Completing the square for a hindered plane rotor

(a) A plane rotor has H = −d²/dθ² + V with V = −(1/4) cos 2θ + 2 cos 4θ, on 2π-periodic functions and in units of its rotational constant. E₀ is its lowest energy. Bound E₀ from below by factorizing H, and from above by a trial state.
(b) As in (a), with V = −(1/4) cos 2θ + 4 cos 4θ.

Bounds are rounded outwards (lower ones down, upper ones up). Gaps, and the percentages by which bounds miss, come from the rounded numbers as printed.

(a) The ground state has no node, so work among states even in θ. With c = cos θ ∈ [−1, 1], V = 16c⁴ − 33c²/2 + 9/4.

For real W(θ), integrating ‖ψ′ + Wψ‖² by parts gives H = A†A + U, with A = d/dθ + W and U = V + W′ − W². As A†A ≥ 0, E₀ ≥ inf U, and a number lies under U if the difference can be written with no negative term.

With W = ac³ sin θ, U = a²c⁸ − a²c⁶ + (4a + 16)c⁴ − (3a + 33/2)c² + 9/4, and inf U is largest near a = −1.59. For W = −2c³ sin θ,
  W′ = 6c² − 8c⁴ and W² = 4c⁶ − 4c⁸
  U = 4c⁸ − 4c⁶ + 8c⁴ − 21c²/2 + 9/4
  U + 7/4 = 4c⁸ − 4c⁶ + 8c⁴ − 21c²/2 + 4 = 4c⁴(c² − 1/2)² + 7(c² − 3/4)² + 1/16 ≥ 0
so E₀ ≥ −7/4 = −1.75.

With W = (bc³ + ac) sin θ, U = b²c⁸ + (2ab − b²)c⁶ + (a² − 2ab + 4b + 16)c⁴ + (−a² + 2a − 3b − 33/2)c² + 9/4 − a, and inf U is largest near a = 2.05 and b = −3.79. For W = (13c/6 − 4c³) sin θ,
  W′ = −16c⁴ + 49c²/3 − 13/6 and W² = −16c⁸ + 100c⁶/3 − 793c⁴/36 + 169c²/36
  U = 16c⁸ − 100c⁶/3 + 793c⁴/36 − 175c²/36 + 1/12
  U + 37/144 = 16(c² − 1/6)²(c² − 7/8)² ≥ 0
so E₀ ≥ −37/144 > −0.2570.

Upper bound. The mean energy of any trial state is at least E₀. Take ψ = 1 + c²/2, so that ψ′ = −c sin θ. Averaging over the normalized measure, ⟨cⁿ⁺²⟩/⟨cⁿ⟩ = (n + 1)/(n + 2) and odd moments vanish, so ⟨c²⟩ = 1/2, ⟨c⁴⟩ = 3/8, ⟨c⁶⟩ = 5/16 and ⟨c⁸⟩ = 35/128. Then
  norm = ⟨c⁴/4 + c² + 1⟩ = 3/32 + 1/2 + 1 = 51/32
  kinetic = ⟨−c⁴ + c²⟩ = −3/8 + 1/2 = 1/8
  potential = ⟨4c⁸ + 95c⁶/8 + c⁴/16 − 57c²/4 + 9/4⟩ = 35/32 + 475/128 + 3/128 − 57/8 + 9/4 = −3/64
and E₀ ≤ (1/8 − 3/64)/(51/32) = 5/102 < 0.0491.

A more flexible state does better. Take ψ = 1 + 13c²/10 − 6c⁴/5, so that ψ′ = (24c³/5 − 13c/5) sin θ. With ⟨c¹⁰⟩ = 63/256 and ⟨c¹²⟩ = 231/1024 as well,
  norm = ⟨36c⁸/25 − 78c⁶/25 − 71c⁴/100 + 13c²/5 + 1⟩ = 63/160 − 39/40 − 213/800 + 13/10 + 1 = 581/400
  kinetic = ⟨−576c⁸/25 + 48c⁶ − 793c⁴/25 + 169c²/25⟩ = −63/10 + 15 − 2379/200 + 169/50 = 37/200
  potential = ⟨576c¹²/25 − 1842c¹⁰/25 + 1084c⁸/25 + 9259c⁶/200 − 11399c⁴/400 − 213c²/20 + 9/4⟩ = 2079/400 − 58023/3200 + 1897/160 + 9259/640 − 34197/3200 − 213/40 + 9/4 = −1193/3200
and E₀ ≤ (37/200 − 1193/3200)/(581/400) = −601/4648 < −0.1293.

So −0.2570 ≤ E₀ ≤ −0.1293, a gap of 6.8% of the zero-point energy (1.87). Numerically (uncertified) E₀ ≈ −0.12953. On the same scale the lower bounds −1.7500 and −0.2570 miss it by 87% and 6.8%, and the upper bounds 0.0491 and −0.1293 by 9.6% and 0.012%. In the numerical state, and for the last W, ⟨A†A⟩ makes up under 1% of E₀ + 37/144 and ⟨U + 37/144⟩ the rest.

(b) With c = cos θ ∈ [−1, 1], V = 32c⁴ − 65c²/2 + 17/4.

With W = ac³ sin θ, U = a²c⁸ − a²c⁶ + (4a + 32)c⁴ − (3a + 65/2)c² + 17/4, and inf U is largest near a = −2.29. For W = −2c³ sin θ,
  W′ = 6c² − 8c⁴ and W² = 4c⁶ − 4c⁸
  U = 4c⁸ − 4c⁶ + 24c⁴ − 53c²/2 + 17/4
  U + 17/5 = 4c⁸ − 4c⁶ + 24c⁴ − 53c²/2 + 153/20 = 4c⁴(c² − 1/2)² + 23(c² − 53/92)² + 31/1840 ≥ 0
so E₀ ≥ −17/5 = −3.4.

With W = (bc³ + ac) sin θ, U = b²c⁸ + (2ab − b²)c⁶ + (a² − 2ab + 4b + 32)c⁴ + (−a² + 2a − 3b − 65/2)c² + 17/4 − a, and inf U is largest near a = 3.56 and b = −6.89. For W = (18c/5 − 7c³) sin θ,
  W′ = −28c⁴ + 141c²/5 − 18/5 and W² = −49c⁸ + 497c⁶/5 − 1584c⁴/25 + 324c²/25
  U = 49c⁸ − 497c⁶/5 + 1684c⁴/25 − 863c²/50 + 13/20
  U + 7/8 = (c² − 4/5)²[49(c² − 3/14)² + 13/100] + (1/50)(c² − 3/10)² ≥ 0
so E₀ ≥ −7/8 = −0.875.

Upper bound. Take ψ = 1 + c², so that ψ′ = −2c sin θ. Averaging over the normalized measure, ⟨cⁿ⁺²⟩/⟨cⁿ⟩ = (n + 1)/(n + 2) and odd moments vanish, so ⟨c²⟩ = 1/2, ⟨c⁴⟩ = 3/8, ⟨c⁶⟩ = 5/16 and ⟨c⁸⟩ = 35/128. Then
  norm = ⟨c⁴ + 2c² + 1⟩ = 3/8 + 1 + 1 = 19/8
  kinetic = ⟨−4c⁴ + 4c²⟩ = −3/2 + 2 = 1/2
  potential = ⟨32c⁸ + 63c⁶/2 − 115c⁴/4 − 24c² + 17/4⟩ = 35/4 + 315/32 − 345/32 − 12 + 17/4 = 1/16
and E₀ ≤ (1/2 + 1/16)/(19/8) = 9/38 < 0.2369.

A more flexible state does better. Take ψ = 1 + 17c²/6 − 8c⁴/3, so that ψ′ = (32c³/3 − 17c/3) sin θ. With ⟨c¹⁰⟩ = 63/256 and ⟨c¹²⟩ = 231/1024 as well,
  norm = ⟨64c⁸/9 − 136c⁶/9 + 97c⁴/36 + 17c²/3 + 1⟩ = 35/18 − 85/18 + 97/96 + 17/6 + 1 = 595/288
  kinetic = ⟨−1024c⁸/9 + 704c⁶/3 − 153c⁴ + 289c²/9⟩ = −280/9 + 220/3 − 459/8 + 289/18 = 65/72
  potential = ⟨2048c¹²/9 − 2144c¹⁰/3 + 5468c⁸/9 + 709c⁶/24 − 20263c⁴/144 − 101c²/12 + 17/4⟩ = 154/3 − 1407/8 + 47845/288 + 3545/384 − 20263/384 − 101/24 + 17/4 = −1099/576
and E₀ ≤ (65/72 − 1099/576)/(595/288) = −579/1190 < −0.4865.

So −0.8750 ≤ E₀ ≤ −0.4865, a gap of 11% of the zero-point energy (3.51). Numerically (uncertified) E₀ ≈ −0.49080. On the same scale the lower bounds −3.4000 and −0.8750 miss it by 83% and 11%, and the upper bounds 0.2369 and −0.4865 by 21% and 0.12%. In the numerical state, and for the last W, ⟨A†A⟩ makes up 2% of E₀ + 7/8 and ⟨U + 7/8⟩ the other 98%.